Effective mass along ∇x from the ground state's density, in a body-centred tetragonal lattice with space group I4₁cd

In the infinite continuum, H = −∇² + (∇²√ρ)/√ρ has ground state √ρ, where

ρ = 1 + 0.7 C₁ − 0.5 C₂
C₁ = cos x cos y cos 2z
C₂ = sin 2x sin y cos z − sin x sin 2y sin z

The coordinates are the phases of the reciprocal basis vectors, in which ∇² = ∂x² + ∂y² + 0.75∂z². For small k along ∇x the lowest band is φ|k|². Bound φ = m/m*, which is also a mean-field condensate's superfluid fraction at this density.

Bounds are rounded outwards (lower ones down, upper ones up). Percentages come from the printed numbers.

For periodic u, the state √ρ exp(iκ(x + u)) has energy κ²J, where J = ⟨ρ|∇(x + u)|²⟩ is a mean over the cell. The best u is exact to order κ², so φ = min J. Subdividing the cell proves 0.23 ≤ ρ ≤ 1.77, so φ ≥ 0.23. By Cauchy–Schwarz, any conserved current also gives a lower bound. A uniform one gives φ ≥ 1/⟨1/ρ⟩ ≥ 0.84, and straight streamlines (Leggett) the mean of each line's harmonic mean, φ ≥ 0.85. At fixed x, ρ averages to 1, so no u(x) improves on φ ≤ 1.

Any u has a residual r = ∇·ρ∇(x + u), and correcting it would lower J by exactly ⟨r (−∇·ρ∇)⁻¹ r⟩. Replacing ρ there by its extremes puts the minimum between J − R/0.23 and J − R/1.77, where R = ⟨r (−∇²)⁻¹ r⟩. These 30 waves are needed, with −∇²f = tf:

wave | t | mean square
f₁ = sin x cos y cos 2z | 5 | 1/8
f₂ = cos 2x sin y cos z | 5.75 | 1/8
f₃ = cos x sin 2y sin z | 5.75 | 1/8
f₄ = sin y sin z | 1.75 | 1/4
f₅ = sin 2x | 4 | 1/2
f₆ = sin x cos y sin 2z | 5 | 1/8
f₇ = cos 2x sin y sin z | 5.75 | 1/8
f₈ = cos x sin 2y cos z | 5.75 | 1/8
f₉ = sin 2x cos 2z | 7 | 1/4
f₁₀ = sin y sin 3z | 7.75 | 1/4
f₁₁ = sin 2x cos 2y | 8 | 1/4
f₁₂ = sin 3y sin z | 9.75 | 1/4
f₁₃ = cos 2x sin y sin 3z | 11.75 | 1/8
f₁₄ = cos x sin 2y cos 3z | 11.75 | 1/8
f₁₅ = sin 3x cos y sin 2z | 13 | 1/8
f₁₆ = sin x cos 3y sin 2z | 13 | 1/8
f₁₇ = cos 3x sin 2y cos z | 13.75 | 1/8
f₁₈ = cos 2x sin 3y sin z | 13.75 | 1/8
f₁₉ = sin 3y sin 3z | 15.75 | 1/4
f₂₀ = sin 4x | 16 | 1/2
f₂₁ = sin 2x cos 4z | 16 | 1/4
f₂₂ = sin 4x cos 2z | 19 | 1/4
f₂₃ = cos 3x sin 2y cos 3z | 19.75 | 1/8
f₂₄ = cos 2x sin 3y sin 3z | 19.75 | 1/8
f₂₅ = sin 4x cos 2y | 20 | 1/4
f₂₆ = sin 2x cos 4y | 20 | 1/4
f₂₇ = sin 2x cos 2y cos 4z | 20 | 1/8
f₂₈ = sin 3x cos 3y sin 2z | 21 | 1/8
f₂₉ = sin 4x cos 2y cos 2z | 23 | 1/8
f₃₀ = sin 2x cos 4y cos 2z | 23 | 1/8

∇x·∇C₁ = −f₁ and ∇x·∇C₂ = 2 f₂ − f₃. So u = 0 has r = −0.7 f₁ − f₂ + 0.5 f₃ and R = 0.7²×(1/8)/5 + 1²×(1/8)/5.75 + 0.5²×(1/8)/5.75 ≈ 0.03942, giving 0.828 ≤ φ ≤ 0.978, which gains nothing from below. Next vary u in f₁, f₂ and f₃.

−∇·(C₁∇f₁) = (1/4) f₅ + (1/2) f₁₁ + f₂₁ + (5/4) f₂₇
−∇·(C₂∇f₁) = (1/16) f₄ − (5/16) f₇ + (5/16) f₈ − (7/16) f₁₀ + (9/16) f₁₂ + (11/16) f₁₃ + (11/16) f₁₄ − (13/16) f₁₇ − (13/16) f₁₈ − (15/16) f₁₉ − (19/16) f₂₃ + (19/16) f₂₄
−∇·(C₁∇f₂) = (13/32) f₈ + (25/32) f₁₄ + (29/32) f₁₇ + (41/32) f₂₃
−∇·(C₂∇f₂) = (5/16) f₆ − (13/16) f₁₅ − (13/16) f₁₆ + f₂₀ + (19/16) f₂₂ − (5/4) f₂₅ + (21/16) f₂₈ − (23/16) f₂₉
−∇·(C₁∇f₃) = −(5/32) f₄ − (13/32) f₇ + (17/32) f₁₀ − (21/32) f₁₂ + (25/32) f₁₃ − (29/32) f₁₈ + (33/32) f₁₉ + (41/32) f₂₄
−∇·(C₂∇f₃) = −(1/4) f₅ + (5/16) f₆ + (7/16) f₉ + (13/16) f₁₅ − (13/16) f₁₆ + (5/4) f₂₆ − (21/16) f₂₈ − (23/16) f₃₀

With coefficients c₁, c₂ and c₃, J = 1 + 0.175 c₁ + 0.25 c₂ − 0.125 c₃ + 0.625 c₁² + 0.71875 c₂² + 0.71875 c₃². Near its minimum, u = −0.14 f₁ − 0.17 f₂ + 0.09 f₃ has J ≈ 0.96059 and
r = −0.0225 f₂ − 0.0175 f₃ + 0.00546875 f₄ + 0.01325 f₅ − 0.0125 f₆ + 0.04746875 f₇ + 0.02646875 f₈ + 0.0196875 f₉ − 0.00284375 f₁₀ + 0.049 f₁₁ + 0.00196875 f₁₂ − 0.09734375 f₁₃ + 0.04484375 f₁₄ + 0.105625 f₁₅ + 0.0325 f₁₆ + 0.16471875 f₁₇ + 0.11396875 f₁₈ + 0.00065625 f₁₉ − 0.085 f₂₀ + 0.098 f₂₁ − 0.1009375 f₂₂ + 0.23559375 f₂₃ − 0.16384375 f₂₄ + 0.10625 f₂₅ + 0.05625 f₂₆ + 0.1225 f₂₇ − 0.170625 f₂₈ + 0.1221875 f₂₉ − 0.0646875 f₃₀.
Then R ≈ 0.002388 (its largest parts being 15% from f₂₃, 10% from f₁₇ and 9.5% from f₂₀), so 0.9502 ≤ φ ≤ 0.9593. The best u has the symmetry of ∇x·∇ρ, and all such waves up to a cutoff give:

symmetrized waves in u | J ≤ | φ ≥ | φ ≤ | width/(1 − φ) | time
10 with t ≤ 5.75 | 0.9605 | 0.9503 | 0.9592 | 21% | 1 ms
25 with t ≤ 11.75 | 0.9603 | 0.9509 | 0.9591 | 19% | 14 ms
57 with t ≤ 20 | 0.9583 | 0.9560 | 0.9581 | 5.0% | 4 ms
130 with t ≤ 35.75 | 0.95781 | 0.95728 | 0.95774 | 1.1% | 17 ms
294 with t ≤ 61.75 | 0.957663 | 0.957610 | 0.957657 | 0.11% | 33 ms
442 with t ≤ 81.75 | 0.957651 | 0.957638 | 0.957650 | 0.028% | 94 ms

So 1.044222 ≤ m*/m ≤ 1.044236. Second order in ρ − 1 gives 1 − 0.03942, which is provably too high, by about 6.9% of 1 − φ. Along ∇z, φ lies in [0.9513, 0.9514], so that direction is heavier.

Changing the modulation gives:

ρ | second order | certified φ
1 + 0.35 C₁ − 0.25 C₂ | 0.9901 | [0.9899, 0.9900]
1 − 0.5 C₂ | 0.9728 | [0.9717, 0.9718]
1 + 0.7 C₁ | 0.9878 | [0.9872, 0.9873]